A ground-state bootstrap for a spin-½ chain with XXZ, X and Z terms

Each site n ∈ ℤ has a spin ½, with Pauli matrices Xₙ, Yₙ, Zₙ, and

H = Σₙ [−XₙXₙ₊₁Zₙ₊₂ + 0.25 Xₙ − 0.5 Zₙ].

Without a trial state, bound ⟨YₙYₙ₊₂⟩ and the energy per site, e, in every translation-invariant ground state.

Bounds are rounded outwards (lower ones down, upper ones up). Widths and percentages come from the printed bounds.

A ground state is stationary and no local operator A can lower its energy, so ⟨[H, A]⟩ = 0 and ⟨A†[H, A]⟩ ≥ 0. Here

[H, Xₙ] = 2i(−0.5Yₙ − Xₙ₋₂Xₙ₋₁Yₙ),
[H, Yₙ] = 2i(0.5Xₙ + 0.25Zₙ + Xₙ₋₂Xₙ₋₁Xₙ − Xₙ₋₁ZₙZₙ₊₁ − ZₙXₙ₊₁Zₙ₊₂),
[H, Zₙ] = 2i(−0.25Yₙ + Xₙ₋₁YₙZₙ₊₁ + YₙXₙ₊₁Zₙ₊₂).

A semidefinite program over locally translation-invariant density matrices on four spins gives only ⟨YₙYₙ₊₂⟩ ≥ −1. Each line adds one equation, or the real part of one inequality, rescaled and with its strings translated to the origin. It was picked for its gain and brevity, from up to 12 violated ones tried at that step. Its value at the previous optimum and the program's new bound follow.
- A = Y₁X₂ − 2iZ₁X₂ + 2Z₁Y₂: ⟨21X₁ − 24Z₁ − 32X₁Z₂ − 40X₁X₂Z₃⟩ ≤ −20 (was 0.00), and now ⟨YₙYₙ₊₂⟩ ≥ −0.914.
- A = Z₁X₂ + iZ₁Y₂: ⟨3X₁ − 4Z₁ − 2X₁Z₂ − 8X₁X₂Z₃⟩ ≤ −4 (was −3.60), and now ⟨YₙYₙ₊₂⟩ ≥ −0.897.
- A = Z₁Y₂X₃X₄: ⟨Y₁Y₂X₃X₄ + 4Y₁Z₂Y₃X₄ − 2Z₁X₂X₃X₄ + 2Z₁Y₂X₃Y₄ + 2Z₁Y₂Y₃X₄ − Z₁Z₂X₃X₄⟩ = 0 (was −2.08), and now ⟨YₙYₙ₊₂⟩ ≥ −0.888.
- A = Z₁Y₂X₄: ⟨Y₁Y₂X₄ − 2Z₁X₂X₄ + 2Z₁Y₂Y₄ − Z₁Z₂X₄⟩ = 0 (was −0.31), and now ⟨YₙYₙ₊₂⟩ ≥ −0.883.

Starting afresh from ⟨YₙYₙ₊₂⟩ ≤ 1:
- A = Y₁X₂ − 2iZ₁X₂ + 2Z₁Y₂: ⟨21X₁ − 24Z₁ − 32X₁Z₂ − 40X₁X₂Z₃⟩ ≤ −20 (was 0.00), and now ⟨YₙYₙ₊₂⟩ ≤ 0.944.
- A = Z₁Y₂X₃X₄: ⟨Y₁Y₂X₃X₄ + 4Y₁Z₂Y₃X₄ − 2Z₁X₂X₃X₄ + 2Z₁Y₂X₃Y₄ + 2Z₁Y₂Y₃X₄ − Z₁Z₂X₃X₄⟩ = 0 (was −4.79), and now ⟨YₙYₙ₊₂⟩ ≤ 0.927.
- A = Z₁Y₂: ⟨Y₁Y₂ − 2Z₁X₂ − Z₁Z₂ + 4Z₁Z₂X₃Z₄⟩ = 0 (was 3.68), and now ⟨YₙYₙ₊₂⟩ ≤ 0.910.
- A = Z₁Y₂X₄: ⟨Y₁Y₂X₄ − 2Z₁X₂X₄ + 2Z₁Y₂Y₄ − Z₁Z₂X₄⟩ = 0 (was 0.37), and now ⟨YₙYₙ₊₂⟩ ≤ 0.907.

Starting afresh from e ≤ 0.993:
- A = 2X₁X₂ + 2iX₁Y₂ − Y₁Y₂: ⟨3X₁ − 26Z₁ + 24X₁X₂ − 2Z₁X₂ + 12Z₁Z₂ − 52X₁X₂Z₃ − 8X₁X₂Z₄ + 16X₁X₂Z₃Z₄ + 8Z₁X₂X₃Z₄⟩ ≤ −12 (was 74.17), and now e ≤ 0.280.
- A = Z₁X₂ + iZ₁Y₂ + Z₁Z₂: ⟨7X₁ − 5Z₁ + 2X₁X₂ − 10X₁Z₂ − 4X₁X₂X₃ − 16X₁X₂Z₃ − 4X₁Z₂Z₃ + 4Z₁X₂Z₃⟩ ≤ −6 (was 11.66), and now e ≤ 0.158.
- A = X₁ + iY₁ + iY₁Z₂: ⟨3X₁ − 2Z₁ + 2X₁Z₂ − 4Z₁Z₂ − 28X₁X₂Z₃ + 8X₁X₂Z₄ − 8X₁X₂Z₃Z₄⟩ ≤ −4 (was 11.97), and now e ≤ 0.039.

The state may be averaged over complex conjugation and over the Pauli strings that commute with H, which settles many equations. With the remaining ones that fit the window (for single strings A within it), and the inequalities of all A on k adjacent spins, the bounds are as follows. Widths are those of e, relative to the estimate |e| ≈ 0.94026 from the trial state below.

spins | k | equations | ⟨YₙYₙ₊₂⟩ | e | width / |e| | time
3 | 1 | 1 | −1 to 1 | −1.118 to 0.054 | 125% | 0.04 s
4 | 2 | 8 | −0.824 to 0.803 | −0.993 to −0.444 | 58% | 0.08 s
5 | 3 | 36 | 0.076 to 0.188 | −0.9422 to −0.869 | 7.8% | 1 s
6 | 3 | 153 | 0.104 to 0.167 | −0.9422 to −0.884 | 6.2% | 25 s

A matrix-product state of bond dimension 32 has ⟨YₙYₙ₊₂⟩ = 0.1464 and proves e ≤ −0.94026. On five spins:

conditions | ⟨YₙYₙ₊₂⟩
equations only | −0.856 to 0.914
equations, k = 1 | −0.773 to 0.798
equations, k = 2 | −0.529 to 0.557
equations, k = 3 | 0.076 to 0.188
e ≤ −0.94026 only | 0.086 to 0.211
equations, k = 3, e ≤ −0.94026 | 0.140 to 0.158

On five spins positivity alone gives e ≥ −0.9466, and commutators raise that to −0.9422, closing about 69% of its gap to −0.94026. Without a trial state, the best bounds are 0.104 ≤ ⟨YₙYₙ₊₂⟩ ≤ 0.167 and −0.9422 ≤ e ≤ −0.884. They come from the first table's row for six spins. The programs' certificates are not printed.